Testing the textbook uncertainty estimate for a Coulomb-plus-linear potential in two dimensions

(a) A particle in two dimensions has H = −∇² + V with V = r/2 − 6/r (ħ²/2m = 1). E₀ is its lowest energy with angular momentum ℓ = 2. The kinetic energy here is at least 9/⟨r²⟩. Let C be the minimum over s > 0 of F = 9/s² + V(s). Prove or refute the claim E₀ ≥ C.
(b) As in (a), with V = r/2 − 10/r.
(c) As in (a), with V = r/2 − 16/r.

Bounds, including those on C, are rounded outwards (lower ones down, upper ones up). Gaps and percentages come from the rounded numbers as printed.

(a) Writing ψ = r²e^(2iθ)f(r) makes f a radial function in 6 dimensions, with ∇²f = f″ + 5f′/r and weight r⁵.

Jensen's inequality would settle it if V were convex in r², but r/2 and −6/r are concave in it. Here F = s/2 − 6/s + 9/s², and
  s²(F − 11/50) = s³/2 − 11s²/50 − 6s + 9 = (s − 2)²(s/2 + 1/6) + (121/75)(s − 25/11)² ≥ 0
while F(2) = 1 − 3 + 9/4 = 1/4 = 0.25. So C is at most that, and at least 11/50 = 0.22.

Take f = φ = e^(−3r/2), so that f′/φ = −3/2. Averaging over the normalized φ², ⟨rⁿ⁺¹⟩/⟨rⁿ⟩ = (n + 6)/3, so ⟨1/r⟩ = 3/5 and ⟨r⟩ = 2. Then
  kinetic = 9/4
  potential = ⟨r/2 − 6/r⟩ = 1 − 18/5 = −13/5
and E₀ ≤ 9/4 − 13/5 = −7/20 = −0.35. That is less than C, so the claim is false.

A valid lower bound. For real W(r), integrating ‖f′ + Wf‖² by parts gives H = A†A + U, with A = d/dr + W and U = V + div W − W², where div W = W′ + 5W/r (it is enough to treat f that vanish near r = 0). As A†A ≥ 0, E₀ ≥ inf U, and a number lies under U if the difference can be written with no negative term. With W = a, U = r/2 − a² + (5a − 6)/r, and inf U is largest near a = 1.48. For W = 3/2,
  div W = 15/(2r) and W² = 9/4
  U = r/2 − 9/4 + 3/(2r)
  r(U + 21/40) = r²/2 − 69r/40 + 3/2 = (1/2)(r − 69/40)² + 39/3200 ≥ 0
so E₀ ≥ −21/40 = −0.525.

So −0.525 ≤ E₀ ≤ −0.350, a gap of 7.6% of the kinetic energy (2.30). Numerically (uncertified) E₀ ≈ −0.3646. On the same scale the lower bound misses it by 7.0%, and the upper by 0.63%. C ≈ 0.2312 lies above the numerical E₀ by 26% of that scale.

(b) Jensen's inequality would settle it if V were convex in r², but r/2 and −10/r are concave in it. Here F = s/2 − 10/s + 9/s², and
  s²(F + 97/50) = s³/2 + 97s²/50 − 10s + 9 = (s − 8/5)²(s/2 + 7/2) + (1/25)(s − 1)² ≥ 0
while F(3/2) = 3/4 − 20/3 + 4 = −23/12 < −1.916. So C is at most that, and at least −97/50 = −1.94.

The state f = e^(−ar) has ⟨rⁿ⁺¹⟩/⟨rⁿ⟩ = (n + 6)/(2a), and kinetic energy a². So ⟨H⟩ = a² + 3/(2a) − 4a, which has a minimum near a = 2.16, and a = 2 gives E₀ ≤ 4 + 3/4 − 8 = −13/4 = −3.25. That is less than C, so the claim is false.

A valid lower bound. With W = a, U = r/2 − a² + (5a − 10)/r, and inf U is largest near a = 2.14. For W = 13/6,
  div W = 65/(6r) and W² = 169/36
  U = r/2 − 169/36 + 5/(6r)
  r(U + 41/12) = r²/2 − 23r/18 + 5/6 = (1/2)(r − 23/18)² + 11/648 ≥ 0
so E₀ ≥ −41/12 > −3.417.

So −3.417 ≤ E₀ ≤ −3.250, a gap of 3.6% of the kinetic energy (4.66). Numerically (uncertified) E₀ ≈ −3.2839. On the same scale the lower bound misses it by 2.9%, and the upper by 0.73%. C ≈ −1.9344 lies above the numerical E₀ by 29% of that scale.

(c) Jensen's inequality would settle it if V were convex in r², but r/2 and −16/r are concave in it. Here F = s/2 − 16/s + 9/s², and
  s²(F + 105/16) = s³/2 + 105s²/16 − 16s + 9 = (1/2)s(s − 1)² + (121/16)(s − 12/11)² ≥ 0
while F(1) = 1/2 − 16 + 9 = −13/2 = −6.5. So C is at most that, and at least −105/16 > −6.563.

The state f = e^(−ar) has ⟨rⁿ⁺¹⟩/⟨rⁿ⟩ = (n + 6)/(2a), and kinetic energy a². So ⟨H⟩ = a² + 3/(2a) − 32a/5, which has a minimum near a = 3.27, and a = 3 gives E₀ ≤ 9 + 1/2 − 96/5 = −97/10 = −9.7. That is less than C, so the claim is false.

A valid lower bound. With W = a, U = r/2 − a² + (5a − 16)/r, and inf U is largest near a = 3.26. For W = 13/4,
  div W = 65/(4r) and W² = 169/16
  U = r/2 − 169/16 + 1/(4r)
  r(U + 789/80) = r²/2 − 7r/10 + 1/4 = (1/2)(r − 7/10)² + 1/200 ≥ 0
so E₀ ≥ −789/80 > −9.863.

So −9.863 ≤ E₀ ≤ −9.700, a gap of 1.5% of the kinetic energy (10.7). Numerically (uncertified) E₀ ≈ −9.7772. On the same scale the lower bound misses it by 0.80%, and the upper by 0.72%. C ≈ −6.5589 lies above the numerical E₀ by 30% of that scale.